Onsager's bound for 43 ions in a round harmonic trap

43 classical point ions move in three dimensions: 40 of kind A (charge q = 1, stiffness s = 1) and 3 of kind B (charge q = 2, stiffness s = 4). A pair at distance r has the energy qq′/r, and the trap gives each particle qsρ²/2, where ρ is its distance from the centre. Enclose the lowest energy E₀.

Bounds are rounded outwards (lower ones down, upper ones up). Percentage gaps come from the printed bounds.

Onsager's idea is to smear each charge over a ball of radius a. By Newton's theorem that can only lower the repulsions, and it adds the self-energy 3q²/(5a). The result is a charged fluid, whose energy is convex in its density, so it can't lie below the fluid's equilibrium.

The fluid. A layer that encloses the charge y balances at ρ³ = y/s, and adds (3/2)(sy²)^(1/3) per unit charge, whose integral is 0.9(sy⁵)^(1/3). Stiffer kinds lie inside, with empty gaps between them.
kind | y | ρ | energy
B | 0 to 6 | 0 to 1.145 | 28.30
A | 6 to 46 | 1.817 to 3.583 | 513.67
The total is 541.97.

Smearing also raises a particle's trap energy by (3/10)qsa². The two costs are least at a³ = q/s, when the ball has the fluid's density, and then total 0.9q²/a. The table uses the unrounded a.
kind | a | cost each | cost in all
A | 1 | 0.9 | 36.00
B | 0.7937 | 4.53572 | 13.61
Subtracting 49.61 gives E₀ ≥ 492.36.

The best of 300 numerical descents gives 492.36 ≤ E₀ ≤ 494.14. Its particles lie at these ρ:
kind | fluid | crystal | 2a | median distance to the nearest particle of any kind
A | 1.82–3.58 | 40 at 2.78–2.85 | 2.00 | 1.57
B | 0.00–1.14 | 3 at 0.66 | 1.59 | 1.15

Overlapping balls account for 18.2% of the gap (uncertified, from unrounded values): 114 AA pairs within 2.00, the closest at 1.53 (10.0%) and 3 BB pairs within 1.59, the closest at 1.15 (8.2%). The rest is the smeared crystal's energy above the fluid's. Relative to the correlation energy, 47.83, by which the crystal undercuts the 541.97 of the fluid, the gap is 3.7%. Other shapes, each at its best size, do no better:
smearing | lower bound | gap
hollow spheres | 489.89 | 8.9%
Gaussian clouds | 490.68 | 7.2%
balls of one radius, 0.933 | 491.82 | 4.9%

By the virial theorem the trap holds a third of E₀, so in any ground state its energy is between 164.12 and 164.72.